Density-matrix bounds for GeH as its bond stretches, (5e, 5o)

The bond length is set to r = 1.4, 1.6, 1.9, 2.3, 2.7, 3.2 and 4 Å. At each point H is the Coulomb Hamiltonian of 5 electrons in the 5 natural orbitals of a ²B₁ CASSCF/cc-pVDZ solution, with 14 inner orbitals (7 a₁, 1 a₂, 3 b₁, 3 b₂) kept full. This finite model is defined by its integrals in double precision, and its lower bounds say nothing about the continuum.

Orbitals at 1.6 Å (C2v labels; main atomic weights):
1 (a₁): σ; H 1s 46%, Ge 4s 36%
2 (a₁): σ on Ge; Ge 4s 55%, Ge 4p 35%
3 (b₁), 4 (b₂): Ge 4pπ
5 (a₁): σ*; Ge 4p 46%, H 1s 43%

E(r) is H's lowest doublet eigenvalue, in millihartree (mEh) from −2075.858 hartree. The correlation energy will mean its depth below Φ, the high-spin determinant of these orbitals with most weight in that state. How do the lower bounds hold up along this path, and what do they prove about its shape?

Energy bounds are rounded outwards (lower ones down, upper ones up). The gaps and percentages that follow come from the printed numbers, and are rounded up where marked ≤.

⟨H⟩ is linear in the one- and two-electron density matrices (the moments), so its minimum under conditions that every state obeys is a lower bound, here certified in interval arithmetic. The minimizing moments are called the optimum. With annihilators a, occupations n = a†a and their total N, ⟨B†B⟩ ≥ 0 for any linear combination B of monomials aa (D), a†a† (Q) or a†a (G). For aaa (T1) or a†aa (T2), the three-electron terms cancel in ⟨B†B + BB†⟩ ≥ 0. With S_z = S = 1/2, the sum rules are ⟨X(N↑ − 3)⟩ = ⟨X(N↓ − 2)⟩ = ⟨XS₊⟩ = 0 for X = 1 or a†a.

Full CI gives the trial state Ψ (²B₁), which is numerically exact, so the gaps below are the lower bounds' own slack.
r | natural occupations | weight of Φ | correlation energy | E ≤
1.4 Å | 1.98 1.94 1.00 0.05 0.02 | 0.96 | 30.5 | −18.079
1.6 Å | 1.98 1.94 1.00 0.05 0.03 | 0.96 | 33.1 | −33.558
1.9 Å | 1.97 1.93 1.00 0.06 0.05 | 0.95 | 39.1 | −22.046
2.3 Å | 1.96 1.86 1.00 0.14 0.04 | 0.91 | 51.6 | 8.284
2.7 Å | 1.96 1.72 1.00 0.28 0.04 | 0.83 | 71.3 | 33.495
3.2 Å | 1.96 1.45 1.00 0.55 0.04 | 0.66 | 107 | 50.237
4 Å | 1.97 1.16 1.00 0.84 0.03 | 0.46 | 162 | 56.802
At 4 Å, Φ is a poor reference. It may lie well above the Hartree–Fock determinant, which would make the relative gaps there look smaller.

Lower bounds, with each gap as a share of the correlation energy:
r | DQ | DQG | DQG+T1 | DQG+T1+T2
1.4 Å | −30.85 (42%) | −19.610 (5.0%) | −18.172 (0.30%) | −18.080 (≤ 0.0033%)
1.6 Å | −47.70 (43%) | −34.904 (4.1%) | −33.655 (0.29%) | −33.560 (≤ 0.0061%)
1.9 Å | −37.85 (40%) | −23.257 (3.1%) | −22.161 (0.29%) | −22.047 (≤ 0.0026%)
2.3 Å | −7.42 (30%) | 7.060 (2.4%) | 8.160 (0.24%) | 8.283 (≤ 0.0020%)
2.7 Å | 18.24 (21%) | 32.061 (2.0%) | 33.373 (0.17%) | 33.494 (≤ 0.0015%)
3.2 Å | 34.27 (15%) | 48.14 (2.0%) | 50.135 (0.095%) | 50.236 (≤ 0.00094%)
4 Å | 42.87 (8.6%) | 54.44 (1.5%) | 56.779 (0.014%) | 56.801 (≤ 0.00062%)
mean seconds | 0.09 | 0.2 | 0.3 | 1

Next is the DQG optimum, uncertified. An eigenvalue is the least value of a condition's mean square over B with coefficients of norm 1 (– if above −10⁻⁵).
r | DQG gap | largest difference from Ψ's occupations | T1 eigenvalue | T2 eigenvalue | gap closed by T1
1.4 Å | 1.531 | 0.0050 | −0.0045 | −0.0064 | 94%
1.6 Å | 1.346 | 0.0049 | −0.0032 | −0.0051 | 93%
1.9 Å | 1.211 | 0.0054 | −0.0035 | −0.0051 | 91%
2.3 Å | 1.224 | 0.0075 | −0.0048 | −0.0074 | 90%
2.7 Å | 1.434 | 0.011 | −0.0092 | −0.014 | 91%
3.2 Å | 2.097 | 0.016 | −0.014 | −0.020 | 95%
4 Å | 2.362 | 0.012 | −0.015 | −0.021 | 99.0%

At 1.6 Å, Ψ has the leading weights |22100⟩ 0.959, |20120⟩ 0.022, |02102⟩ 0.0062 (digits are occupations of that point's natural orbitals, in order). The DQG optimum violates T1, for example on orbitals 1 [σ], 2 [σ on Ge], 4 [Ge 4pπ] and 5 [σ*]. Take B₁ = a₅↑a₄↓a₁↓ and B₂ = a₄↑a₂↓a₁↓ (braces are anticommutators).
rounded mean of | Ψ | DQG
{B₁†, B₁} = n₁↓n₄↓n₅↑ + (1−n₁↓)(1−n₄↓)(1−n₅↑) = 1 − n₁↓ − n₄↓ − n₅↑ + n₁↓n₄↓ + n₁↓n₅↑ + n₄↓n₅↑ | 0.0003 | 0.0003
{B₂†, B₂} = n₁↓n₂↓n₄↑ + (1−n₁↓)(1−n₂↓)(1−n₄↑) | 0.0000 | 0.0000
{B₁†, B₂} = [n₁↓ + (1−n₁↓)]a†₄↓a†₅↑a₄↑a₂↓ = a†₄↓a†₅↑a₄↑a₂↓ | 0.0000 | 0.0015
In the last column B₂ has a mean square of about zero, which by Cauchy–Schwarz leaves no room for such a cross term. For B = B₁ − B₂, ⟨B†B + BB†⟩ = 0.0003 + 0.0000 − 2×0.0015 = −0.0027, against 0.0003 in Ψ. Alone, this 2×2 block gives E ≥ −34.888, closing 1.2% of the gap.

That optimum also violates T2, for example on orbitals 1 [σ], 2 [σ on Ge] and 5 [σ*]. Take B₁ = a†₅↓a₂↓a₁↓ and B₂ = a†₂↑a₅↑a₁↓.
rounded mean of | Ψ | DQG
{B₁†, B₁} = n₁↓n₂↓(1−n₅↓) + (1−n₁↓)(1−n₂↓)n₅↓ = n₅↓ + n₁↓n₂↓ − n₁↓n₅↓ − n₂↓n₅↓ | 0.9594 | 0.9621
{B₂†, B₂} = n₁↓(1−n₂↑)n₅↑ + (1−n₁↓)n₂↑(1−n₅↑) | 0.0039 | 0.0033
{B₁†, B₂} = [n₁↓ + (1−n₁↓)]a†₂↑a†₂↓a₅↓a₅↑ = a†₂↑a†₂↓a₅↓a₅↑ | −0.0563 | −0.0631
In the last column the cross term's size exceeds the Cauchy–Schwarz limit √(0.9621×0.0033) = 0.0563. For B = B₁ + 12B₂, ⟨B†B + BB†⟩ = 0.9621 + 144×0.0033 − 24×0.0631 = −0.0771, against 0.1698 in Ψ. Alone, this 2×2 block gives E ≥ −34.891, closing 1.0% of the gap.

At 4 Å, where the DQG gap is largest in mEh, Ψ has the leading weights |22100⟩ 0.460, |20120⟩ 0.304, |21110⟩ 0.220. The DQG optimum violates T1, for example on orbitals 1 [Ge 4sσ], 2 [σ], 4 [σ*] and 5 [Ge 4pπ]. Take B₁ = a₅↓a₂↓a₁↑ and B₂ = a₅↓a₄↑a₁↓.
rounded mean of | Ψ | DQG
{B₁†, B₁} = n₁↑n₂↓n₅↓ + (1−n₁↑)(1−n₂↓)(1−n₅↓) = 1 − n₁↑ − n₂↓ − n₅↓ + n₁↑n₂↓ + n₁↑n₅↓ + n₂↓n₅↓ | 0.000 | 0.006
{B₂†, B₂} = n₁↓n₄↑n₅↓ + (1−n₁↓)(1−n₄↑)(1−n₅↓) | 0.000 | 0.001
{B₁†, B₂} = [n₅↓ + (1−n₅↓)]a†₁↑a†₂↓a₄↑a₁↓ = a†₁↑a†₂↓a₄↑a₁↓ | 0.000 | 0.013
In the last column the cross term's size exceeds the Cauchy–Schwarz limit √(0.006×0.001) = 0.002. For B = B₁ − B₂, ⟨B†B + BB†⟩ = 0.006 + 0.001 − 2×0.013 = −0.019, against 0.000 in Ψ. Alone, this 2×2 block gives E ≥ 55.389, closing 40% of the gap.

That optimum also violates T2, for example on orbitals 1 [Ge 4sσ], 2 [σ], 4 [σ*] and 5 [Ge 4pπ]. Take B₁ = a†₄↑a₅↓a₁↑ and B₂ = a†₂↓a₅↓a₁↓.
rounded mean of | Ψ | DQG
{B₁†, B₁} = n₁↑(1−n₄↑)n₅↓ + (1−n₁↑)n₄↑(1−n₅↓) = n₄↑ − n₁↑n₄↑ + n₁↑n₅↓ − n₄↑n₅↓ | 0.000 | 0.006
{B₂†, B₂} = n₁↓(1−n₂↓)n₅↓ + (1−n₁↓)n₂↓(1−n₅↓) | 0.000 | 0.001
{B₁†, B₂} = −[n₅↓ + (1−n₅↓)]a†₁↑a†₂↓a₄↑a₁↓ = −a†₁↑a†₂↓a₄↑a₁↓ | 0.000 | −0.013
In the last column the cross term's size exceeds the Cauchy–Schwarz limit √(0.006×0.001) = 0.002. For B = B₁ + B₂, ⟨B†B + BB†⟩ = 0.006 + 0.001 − 2×0.013 = −0.019, against 0.000 in Ψ. Alone, this 2×2 block gives E ≥ 55.245, closing 34% of the gap.

One point's lower bound and another's upper bound enclose E(4 Å) − E(1.6 Å), which the trial energies put at 90.36.
conditions | at least | at most | width over that
DQG | 54.44 − (−33.558) = 87.998 | 56.802 − (−34.904) = 91.706 | 4.1%
DQG+T1 | 56.779 − (−33.558) = 90.337 | 56.802 − (−33.655) = 90.457 | 0.13%
DQG+T1+T2 | 56.801 − (−33.558) = 90.359 | 56.802 − (−33.560) = 90.362 | 0.0033%
DQG proves that 1.6 Å is the lowest of these points in this orbital space, whereas DQ cannot rule out 1.9 Å.